How low can the lattice energy of rigid-ion ZnSiF₆ be, over all crystal structures?

Ions are modelled as classical hard spheres with central point charges: Zn²⁺ of radius 0.6 Å, Si⁴⁺ of radius 0.35 Å and F⁻ of radius 1.35 Å. Two ions that don't overlap have the energy Z_i Z_j/r, with r in Å, so the unit is e²/(4πε₀ Å), about 14.4 eV. The radii only define a model, which needn't reproduce a real compound. Bound E₀, the infimum of the Ewald energy per formula unit over all periodic arrangements with the composition ZnSiF₆, at any density and with any cell.

Bounds are rounded outwards (lower ones down, upper ones up), and the separate crystals' energies up. Gaps come from the printed bounds, as does the final percentage saved, which is rounded up.

Onsager spreads each charge over its ion's surface. By Newton's theorem no pair energy changes, and the total with the self-energies Z²/(2R) is a nonnegative field energy. So E₀ ≥ −(4/0.6 + 16/0.35 + 6/1.35)/2 ≈ −(6.6667 + 45.7143 + 4.4444)/2 ≥ −28.5. Shells of like sign may overlap, since that only lowers their repulsion. So the cations' shells can grow by δ if the anions' shrink by δ. The best δ solves 4/(0.6 + δ)² + 16/(0.35 + δ)² = 6/(1.35 − δ)², and δ = 0.73 gives E₀ ≥ −(4/1.33 + 16/1.08 + 6/0.62)/2 ≈ −(3.0075 + 14.8148 + 9.6774)/2 ≥ −13.75.

The contact distances are Zn–Zn 1.2, Zn–Si 0.95, Zn–F 1.95, Si–Si 0.7, Si–F 1.7, F–F 2.7, and the radius ratios are 0.44 and 0.26. Each structure type (or its antitype) below has its free parameters tuned within a range and is shrunk until ions touch. Only the nearest shells are listed.
type | F around Zn | F around Si | touching, to 0.5% | volume (Å³) | E, at most
NaSbF₆ | 6 at 1.96, 24 at 4.31 | 6 at 1.91, 24 at 4.33 | Zn–F, F–F | 115 | −9.778
The first is Fm-3m with a = 7.730, Zn at (1/2, 1/2, 1/2), Si at (0, 0, 0), F at (0.247, 0, 0). Separate crystals, ZnF₂ (rutile type, −2.444) + SiF₄ (SiF₄ type, −7.505), give −9.949, which is lower.
The NaSbF₆ type lies 3.972 above the better smearing bound. No shells overlap in it, so all of that is field energy.

More generally, replace each pair energy by a smooth h_ij(r) that is no larger beyond contact. If the matrix of Fourier transforms ĥ_ij(k) is positive semidefinite, the sum of h over all pairs and self-pairs is a sum of squares over k, so E₀ ≥ −[h_ZnZn(0) + h_SiSi(0) + 6h_FF(0)]/2. A semidefinite program takes h_ij as a Gaussian-smoothed pair energy plus a polynomial in r² times a Gaussian, and interval arithmetic verifies it. Its dual is the relaxed optimum, a set of neighbour shells (uncertified, and counted only above 0.02 neighbours) that no crystal need have. Gaps are relative to the best lattice energy found.
method | F touching Zn | F touching Si | h_ZnZn(0), h_SiSi(0), h_FF(0) | lower bound | gap | seconds (per Gaussian width)
ionic radii | – | – | 6.667, 45.714, 0.741 | −28.5 | 186% | –
shifted radii | – | – | 3.0075, 14.8148, 1.6129 | −13.75 | 38% | –
degree 3 | 4.11 | 8.2 | 2.302, 10.723, 1.498 | −11.01 | 11% | 0.8
degree 7 | 3.38 | 6.75 | 2.197, 10.161, 1.514 | −10.721 | 7.8% | 2.4
degree 15 | 3.36 | 6.69 | 2.1929, 10.1382, 1.5122 | −10.703 | 7.6% | 5.0
degree 23 | 3.36 | 6.69 | 2.1927, 10.1370, 1.5123 | −10.702 | 7.6% | 7.6
So −10.702 ≤ E₀ ≤ −9.949.

nearest shells | relaxed optimum | NaSbF₆ type
Zn around Zn | 2.24 at 5.11, 0.24 at 7.56 | 12 at 5.47, 6 at 7.73
Si around Zn | 2.17 at 3.85, 3.94 at 4.86 | 6 at 3.86, 8 at 6.69
F around Zn | 3.36 at 1.95, 14.9 at 4.12 | 6 at 1.96, 24 at 4.31
Si around Si | 3.52 at 3.62, 9.91 at 4.60 | 12 at 5.47, 6 at 7.73
F around Si | 6.69 at 1.70, 33.2 at 3.89 | 6 at 1.91, 24 at 4.33
F around F | 11.5 at 2.70, 17.7 at 4.25 | 4 at 2.70, 4 at 2.77
Without the hard cores between like charges, the bound falls to −12.39, and the optimum has F–F pairs at 1.65.

So forming ZnSiF₆ from the separate crystals above can save at most 7.6% of their lattice energy.